The C5–C6 π bond order in the p-benzosemiquinone anion from energy bounds alone

The p-benzosemiquinone anion, C₆H₄O₂⁻, is the planar ring C(O)–CH–CH–C(O)–CH–CH, numbered 1 to 6 in that order, with O7 on C1 and O8 on C4. The ring atoms lie on a circle in the yz plane, with z pointing from its centre to C1 and numbers increasing from +z towards +y, and outside bonds are radial. Its bonds, and their symmetric copies, are C1–C2 = 1.45, C2–C3 = 1.38, C1–O7 = 1.27 and C–H = 1.09 Å. Ĥ is the Coulomb Hamiltonian of 9 π electrons (48 more are frozen) in 8 orbitals: π₁² π₂² π₃² π₄² π₅¹ of Hartree–Fock (ROHF) in cc-pVDZ, and the 3 virtual π combinations closest to the STO-3G space. Its rounded integrals define a finite-basis problem, not the continuum one. Energies are in mEh, with totals counted from E(ROHF) = −379.275 Eh. The spin-averaged Fock levels are π₁ −377 (18% each on C1 and C4), π₂ −325 (29% each on O7 and O8), π₃ −204 (27% each on O7 and O8), π₄ −198, π₅ 77 (18% each on O7 and O8), π₆ 409, π₇ 464 (32% each on C1 and C4) and π₈ 633 (19% each on C1 and C4). Percentages are uncertified weights of orbitals on atoms and, below, of vectors in excitations i → a of the ROHF determinant (only the largest are listed).

ψ is the lowest of 602 ²B₂g states (in D₂h), and A is the C5–C6 π bond order, ½(u†v + v†u) summed over spin, for their atomic p_x orbitals u and v, averaged over its D₂h images. Operators are projected on these states. Atomic orbitals are the valence STO-3G functions, projected on the active orbitals and Löwdin-orthogonalized. Enclose ⟨A⟩ in ψ from the concavity of the lowest energy of Ĥ + λA, using a sharp floor under the second level and these trial states, found anew at each λ in fixed orbitals: configuration interaction truncated by excitation rank. Bounds are rounded outwards. Widths are taken from the printed bounds; other table entries, intermediate steps and diagnostics use unrounded values.

As exceptions, the worked example's bounds on ⟨A⟩, its δ, each λ* and ratios quoted in the text come from the printed numbers. The Ritz bound U is rounded up, and Temple's L down.

Shell by shell, ROHF gives 2×0.0970 (π₁) − 2×0.0132 (π₂) + 2×0.1140 (π₃) + 2×0.2500 (π₄) − 0.0970 (π₅) ≈ 0.799. A's spectrum lies between A₋ = −1 and A₊ = 1. With ψ as a trial state, the lowest ²B₂g level of Ĥ + λ(A − 0.8) obeys E₀(λ) ≤ E₀(0) + λ(⟨A⟩ − 0.8). So ⟨A⟩ is enclosed by a Ritz bound U ≥ E₀(0) and Temple's L = E − σ²/(β − E) ≤ E₀(±λ), where E and σ are a trial state's mean energy and spread. β is the second level (at λ = 0, 73% π₂ → π₅) rounded down, and is proved by an untimed Cholesky factorization after lifting the lowest state. λ is in mEh.

CISDT (251 functions) has U = −69.7. At λ = 200, L = −83.24 − 70.078²/(129 + 83.24) ≈ −106.4, so ⟨A⟩ ≥ 0.8 + (−106.4 + 69.7)/200 ≈ 0.61. At λ = −500, L = −73.25 − 50.519²/(176 + 73.25) ≈ −83.5, so ⟨A⟩ ≤ 0.8 + (−69.7 + 83.5)/500 ≈ 0.83.
λ | E | σ | β | L | ⟨A⟩
−2000 | −234.2 | 50.6 | 27 | −244.0 | ≤ 0.89
−1000 | −109.5 | 47.6 | 148 | −118.4 | ≤ 0.85
−500 | −73.3 | 50.5 | 176 | −83.5 | ≤ 0.83
−200 | −65.9 | 55.2 | 173 | −78.7 | ≤ 0.85
−100 | −66.8 | 57.7 | 168 | −81.0 | ≤ 0.92
0 | −69.7 | 60.8 | 159 | −85.9 | –
50 | −72.0 | 62.7 | 153 | −89.5 | ≥ 0.40
100 | −75.0 | 64.8 | 146 | −94.1 | ≥ 0.55
200 | −83.2 | 70.1 | 129 | −106.4 | ≥ 0.61
500 | −136.5 | 104 | −46 | −255.9 | ≥ 0.42
1000 | −546.3 | 180 | −503 | −1293.2 | ≥ −0.43

Summed over excited states, the uncertified curvature −E₀″(0) is χ = 2×0.121²/349 (49% π₅ → π₈) + 2×0.0656²/425 (32% π₃ π₄ → π₅ π₆) + 2×0.0916²/651 (38% π₁ π₄ → π₅ π₆) + 2×0.0713²/749 (21% π₄ π₅ → π₆ π₇) + … ≈ 0.000253. If the uncertainty δ = U − L(0) = 16.2 and χ stayed constant, ±λ would give a width of 2δ/λ + χλ, which is least, 0.18, at λ* = √(32.4/0.000253) ≈ 360. Of the actual 0.22, rounding aside, about 56% comes from the errors of L, 37% from curvature and the rest from the error of U. Upper bounds E cannot replace L: doing so at λ = ±20 would claim [0.7571, 0.7618], and miss the true 0.7556.

For each trial space, trying round λ in a range set by λ*, the excitation gap and A's spread, and with the width in units of 0.0431, the distance from ROHF's 0.7987 to the uncertified true 0.7556:
trial | dimension | ms each | δ | λ* | best λ tried | lower | upper | width
ROHF | 1 | <0.1 | 380 | 1700 | 200, −1000 | A₋ | A₊ | 46
CIS | 9 | 0.2 | 300 | 1500 | 200, −2000 | A₋ | A₊ | 46
CISD | 75 | 0.3 | 27 | 460 | 200, −500 | 0.54 | 0.86 | 7.4
CISDT | 251 | 2 | 16 | 360 | 200, −500 | 0.61 | 0.83 | 5.1
CISDTQ | 469 | 7 | 0.57 | 67 | ±50 | 0.735 | 0.772 | 0.86
CISDTQ5 | 576 | 12 | 0.21 | 41 | ±50 | 0.744 | 0.766 | 0.51
CISDTQ56 | 601 | 14 | 3.5×10⁻⁵ | 0.53 | ±0.5 | 0.75542 | 0.75569 | 0.0063

From CISDT to CISDTQ56, δ shrinks 460000-fold and the width 810-fold. The ROHF value, 0.798681, is first excluded by CISDTQ, and CISDTQ56 proves that correlation in this space lowers ⟨A⟩ by 0.04299 to 0.04327. Of the uncertified shift, −0.0431, changes of occupation (chiefly π₃ −0.047, π₄ −0.060, π₆ +0.064, π₇ +0.049 and π₈ +0.029) supply −0.0424. The other −0.0007 is off-diagonal, A_pq times the density matrix, with its largest terms from π₃–π₇ (2×0.0666×0.0355 ≈ 0.0047), π₂–π₅ (2×0.0358×(−0.0651) ≈ −0.0047) and π₁–π₇ (2×0.0615×(−0.0219) ≈ −0.0027).